Bounds on the spin states of a square-planar d⁴ complex

The cluster has seven orbitals and eight electrons, with model parameters in eV:
- ion A: orbitals xz, yz, xy, z² and x²−y² at ε = −5.8, with x²−y² raised by 2; U = 4, J = 0.6
- ligand L: orbitals z² and x²−y² at ε = 0; no interaction
Each atom has Σ εᵢnᵢ + U Σ nᵢ↑nᵢ↓, plus Kanamori's (U − 5J/2)nᵢnⱼ − 2J Sᵢ·Sⱼ + J(c†ᵢ↑c†ᵢ↓cⱼ↓cⱼ↑ + h.c.) for each pair of its orbitals. The hopping −t Σσ (c†ᵢσ cⱼσ + h.c.) has t = 0.6 for A(z²)–L(z²); t = 1.02 for A(x²−y²)–L(x²−y²). Ligand orbitals are named after the d orbitals whose symmetry they share.

E(S) is this finite model's lowest energy with total spin S, measured from −10 eV, the rounded minimum without hopping. Which spin is lowest, and how much of the Hilbert space does a proof need?

Bounds are rounded outwards (lower ones down, upper ones up, after a tiny safety margin that can shift even round values). Unless stated otherwise, differences and percentages come from the printed numbers, and those marked ≤ are rounded up.

Write n(s) for an atom with n electrons and spin s. The atomic multiplets used below are
- A: 4(2) at −10; 4(1) at −7.6; 4(0) at −6.4 and −5.4; 5(5/2) at −5; 5(3/2) at −3.488 and −2; 5(1/2) at −1.688 and −0.2; 6(2) at 4.4 and 6.4; 6(1) at 6.8 and 8.8
- L: 0 for any filling

Sort the states of spin S into classes by the multiplet on each atom. If a state's parts have lengths xₖ, then ⟨H⟩ ≥ Σ fₖxₖ² − 2Σ τₖₗxₖxₗ, where fₖ is class k's atomic energy and τₖₗ, for l < k, is the norm of the hopping between two classes. So this comparison matrix's lowest eigenvalue bounds E(S) from below. H also conserves the parity of the electron count in each of {A(z²), L(z²)}, {A(x²−y²), L(x²−y²)}, A(xz), A(yz) and A(xy), so each parity sector can have its own matrix, and E(S) is at least the least of their bounds. Numerically a lowest state lies in (even, even, even, even, even) for S = 0 and (odd, even, odd, odd, odd) for S = 1 and 2. There the matrix has 29 classes for S = 0, 14 classes for S = 1 and 10 classes for S = 2, of which the table lists the main ones.

class | A L | f | τ to earlier rows, S = 0 | τ to earlier rows, S = 1 | τ to earlier rows, S = 2 | x² at the bound, S = 2 | true weight
1 | 4(2) 4(0) | 0 | no such state | no such state | – | 0.936 | 0.937
2 | 4(1) 4(0) | 2.4 | no such state | – | no such state | – | –
3 | 4(0) 4(0) | 3.6 | – | no such state | no such state | – | –
4 | 4(0) 4(0) | 4.6 | – | no such state | no such state | – | –
5 | 5(5/2) 3(1/2) | 5 | no such state | no such state | 1.12 to 1 | 0.043 | 0.043
6 | 5(3/2) 3(1/2) | 6.512 | no such state | 0.594 to 2 | 0.594 to 1 | 0.008 | 0.007
7 | 5(3/2) 3(1/2) | 8 | no such state | 1.18 to 2 | 0.912 to 1 | 0.012 | 0.012
8 | 5(1/2) 3(1/2) | 8.312 | 0.594 to 3, 0.606 to 4 | 0.594 to 2 | no such state | – | –
9 | 5(1/2) 3(1/2) | 9.8 | 1.44 to 3 | 0.833 to 2 | no such state | – | –
10 | 6(2) 2(1) | 14.4 | no such state | 1.13 to 6, 0.600 to 7 | 0.379 to 5, 0.874 to 6, 0.465 to 7 | 0.0002 | 0.0001
11 | 6(2) 2(0) | 16.4 | no such state | no such state | 1.12 to 5, 0.0871 to 6, 0.912 to 7 | 0.0004 | 0.0004
12 | 6(1) 2(0) | 16.8 | no such state | 0.714 to 6, 0.490 to 7, 0.714 to 8, 0.346 to 9 | no such state | – | –
13 | 6(1) 2(1) | 16.8 | 1.24 to 8, 0.520 to 9 | 0.505 to 6, 0.346 to 7, 1.01 to 8, 0.490 to 9 | 0.874 to 6, 0.600 to 7 | 0.00007 | 0.00007
14 | 6(1) 2(0) | 18.8 | no such state | 0.0871 to 6, 1.18 to 7, 0.0871 to 8, 0.833 to 9 | no such state | – | –
the rest | … | … | … | … | … | 0.0003 | 0.0002

With their entries unrounded, the whole matrices' lowest eigenvalues are at least 3.1944, 1.9234 and −0.3965. Next, keep all states below a cut in f. Alone they give an upper bound. Keeping their coupling to the rest, whose own block is replaced by floors from its comparison matrix, gives a lower bound. For S = 2 the cuts keep 1, 5, 7, 47 and 77 of 140 states. The last row is a verified diagonalization, and the others took 2.6 s in all.

method | E(0) | E(1) | E(2)
classes by charge alone | ≥ 3.033 | ≥ 1.766 | ≥ −0.465
classes by multiplet | ≥ 3.158 | ≥ 1.859 | ≥ −0.426
classes by multiplet and parity | ≥ 3.194 | ≥ 1.923 | ≥ −0.397
cut at 1 eV | ≥ 3.194 | ≥ 1.923 | [−0.397, 0.001]
cut at 3 eV | ≥ 3.194 | [1.923, 2.401] | [−0.397, 0.001]
cut at 6 eV | [3.194, 3.601] | [1.923, 2.401] | [−0.397, −0.238]
cut at 10 eV | [3.194, 3.212] | [1.977, 2.002] | [−0.397, −0.382]
cut at 16 eV | [3.194, 3.210] | [1.986, 1.996] | [−0.394, −0.386]
all states | [3.1959, 3.1960] | [1.9870, 1.9871] | [−0.3938, −0.3937]

For S = 2 the multiplet bound in the sector shown misses the last row's upper end by 0.0028 eV, or 0.71% of |E(2)|, which measures the gain from hopping. Making the true state's couplings between classes all negative accounts for 16% of the unrounded slack; that part is interference around loops of classes. The ground state is a quintet, as the same diagonalization puts the spins not shown at or above 4.90 eV, and the triplet is 2380.7 to 2380.9 meV higher. Given its upper bound, the rows down to classes by charge alone already exclude the other spins shown.

With every hopping scaled, the bound by multiplet and parity and a numerical eigenvector give these brackets.

factor | E(0) | E(1) | E(2) | width/|E(2)|
0.25 | [3.57432, 3.57433] | [2.3695, 2.3734] | [−0.02549, −0.02547] | ≤0.08%
0.5 | [3.49758, 3.49766] | [2.278, 2.294] | [−0.10134, −0.10114] | 0.20%
1.5 | [2.698, 2.709] | [1.357, 1.495] | [−0.864, −0.851] | 1.5%
2 | [2.016, 2.057] | [0.609, 0.835] | [−1.476, −1.443] | 2.3%